Finite-size gap criteria for the q-deformed AKLT chain at q = 3/2

On an infinite chain with the spin-1 states |+⟩, |0⟩, |−⟩, Ω has amplitudes ⋯A(s₁)A(s₂)⋯, where
A(+) = [[0,13], [0,0]]
A(0) = [[4,0], [0,−9]]
A(−) = [[0,0], [−6,0]]
In H = Σhᵢ, each h projects 2 adjacent sites on the kernel of their density matrix in Ω. Bound the bulk gap Δ.

All bounds are rounded outwards (lower ones down, upper ones up). The percentage width comes from the printed bounds, as does the percentage after “at least”, which is rounded down.

The entries of A(s₁)A(s₂) give the 2-site states that occur in Ω:
(1,1): −78|+−⟩ + 16|00⟩
(1,2): −117|+0⟩ + 52|0+⟩
(2,1): 54|0−⟩ − 24|−0⟩
(2,2): 81|00⟩ − 78|−+⟩
They span 4 of 9 dimensions. Products of length 2 span all 2×2 matrices and 3 sites have exactly 4 zero-energy states. So on any longer stretch those differ only by their end indices, and Ω is the infinite chain's only one. The range of h is the orthogonal complement, spanned by these orthogonal vectors (squared norms in brackets):
φ₁ = |++⟩ (1)
φ₂ = |−−⟩ (1)
φ₃ = 4|+0⟩ + 9|0+⟩ (97)
φ₄ = 16|+−⟩ + 78|00⟩ + 81|−+⟩ (12901)
φ₅ = 4|0−⟩ + 9|−0⟩ (97)

H² is H plus anticommutators, and only those of overlapping terms can be negative. Projectors obey {h₁,h₂} ≥ −c(h₁ + h₂), where c² is the largest eigenvalue x < 1 of h₁h₂. Its distinct blocks with such an x above 0, with the inner products of the unnormalized vectors:
φ₁|0⟩, φ₃|+⟩ against |0⟩φ₁, |+⟩φ₃: [[0,4], [9,36]]; (9409x − 1296)(x − 1) = 0; x = 1296/9409
φ₁|−⟩, φ₃|0⟩, φ₄|+⟩ against |−⟩φ₁, |0⟩φ₃, |+⟩φ₄: [[0,0,16], [0,36,312], [81,702,1296]]; x = 1296/9409
φ₃|−⟩, φ₄|0⟩, φ₅|+⟩ against |−⟩φ₃, |0⟩φ₄, |+⟩φ₅: [[0,144,16], [324,6084,144], [81,324,0]]; x = 1296/9409
So c ≤ 36/97: H² ≥ (1 − 2c)H gives Δ ≥ 25/97.

Finite-size criteria. Let εₘ be the least nonzero level of m consecutive terms. Here ε₆ ≥ 0.5023, so for weights wⱼ the translates of (Σwⱼhⱼ)² sum to at least ε₆(Σwⱼ)²H/6, by Cauchy–Schwarz. That sum counts the products of terms n apart with weight qₙ = Σwⱼwⱼ₊ₙ. Compared with q₁H², it lacks only products of commuting terms, which are ≥ 0, and h² = h bounds its excess.
Knabe's flat weights: w = (1, 1, 1, 1, 1, 1), q = (6, 5, 4, 3, 2, 1), so 5H² + H ≥ (6²/6)·0.5023H, and Δ ≥ 0.402.
Gosset and Mozgunov's j(m + 1 − j): w = (3, 5, 6, 6, 5, 3), q = (140, 126, 96, 61, 30, 9), so 126H² + 14H ≥ (28²/6)·0.5023H, and Δ ≥ 0.409.

The transfer map E(X) = ΣA(s)XA(s)ᵀ is [[16,169], [36,81]] on X₁₁,X₂₂ and −36 on X₁₂ (likewise transposed). From (x + 36)³(x − 133) = 0 its top eigenvalue is λ = 133, with left eigenvector L = diag(4, 13) and right R = diag(13, 9). The next in modulus is −36, so the correlation length is 0.765.

Upper bound. Superpose, with phases zˣ = e^(ikx), the states in which site x has B in place of A, where B(+) = 2e₁₂, B(0) = 0, B(−) = e₂₁ in matrix units eᵢⱼ. A term of H feels only the copies with B under it, and each φ with N ≠ 0 contributes:
φ | N = ⟨φ|BA + zAB⟩ | tr(N†LNR)/‖φ‖²
φ₃ | (−72+72z)e₁₂ | 373248/97 − (373248/97) cos k
φ₄ | (−192+208z)e₁₁ + (1053−972z)e₂₂ | 18947.1 − 18886.6 cos k
φ₅ | (36−36z)e₂₁ | 438048/97 − (438048/97) cos k
The sum 27311 − 27250 cos k, over λ²tr(LR) = 2989441, is the energy per site: 0.01825 at k = π. Less their component −6/1729 along Ω, copies 0,1,2,3 sites apart overlap by 0.0139, −0.00883, 0.00239, −0.000647, and the Fourier sum of all overlaps is the squared norm per site, 0.03813. So Δ ≤ 0.479. The single mode Σₓe^(ikx)(Oₓ − ⟨O⟩)Ω with O = Sᶻ and k = π gives 0.479. Optimizing B on 1, 2, 3, 4, 5 sites (8, 24, 72, 216, 648 parameters, 2 s) gives Δ ≤ 0.479, 0.46639, 0.466289, 0.466284, 0.466284 at k = π.

The lower bounds from each length follow. A semidefinite program also finds a γ for which H² − γH splits into positive m-term pieces and positive distant products, so Δ ≥ γ.
m | largest matrix | εₘ ≥ | Knabe | Gosset–Mozgunov | unknowns in the program | γ | seconds
2 | 7 | 61/97 | 25/97 | 25/97 | 5 | 0.257 | 0.04
3 | 19 | 0.5634 | 0.3451 | 0.365 | 59 | 0.443 | 0.07
4 | 51 | 0.5311 | 0.3748 | 0.394 | 525 | 0.46581 | 0.3
5 | 141 | 0.5137 | 0.392 | 0.405 | 4407 | 0.466224 | 19
6 | 393 | 0.5023 | 0.402 | 0.409 | – | not run | 0.4

So 0.466224 ≤ Δ ≤ 0.466284, a width of 0.013% of the upper bound. The level ε₆ exceeds Δ by at least 7.7%.

Multiplying A(0) by t and rebuilding h gives these brackets, from γ on 4 terms and B on 4 sites:
t | correlation length | Δ
1/3 | 7.23 | 0.00489 to 0.00584
1/2 | 3.21 | 0.0311 to 0.0335
1 | 0.765 | 0.465 to 0.467
2 | 1.14 | 0.285 to 0.287
3 | 1.21 | 0.263 to 0.265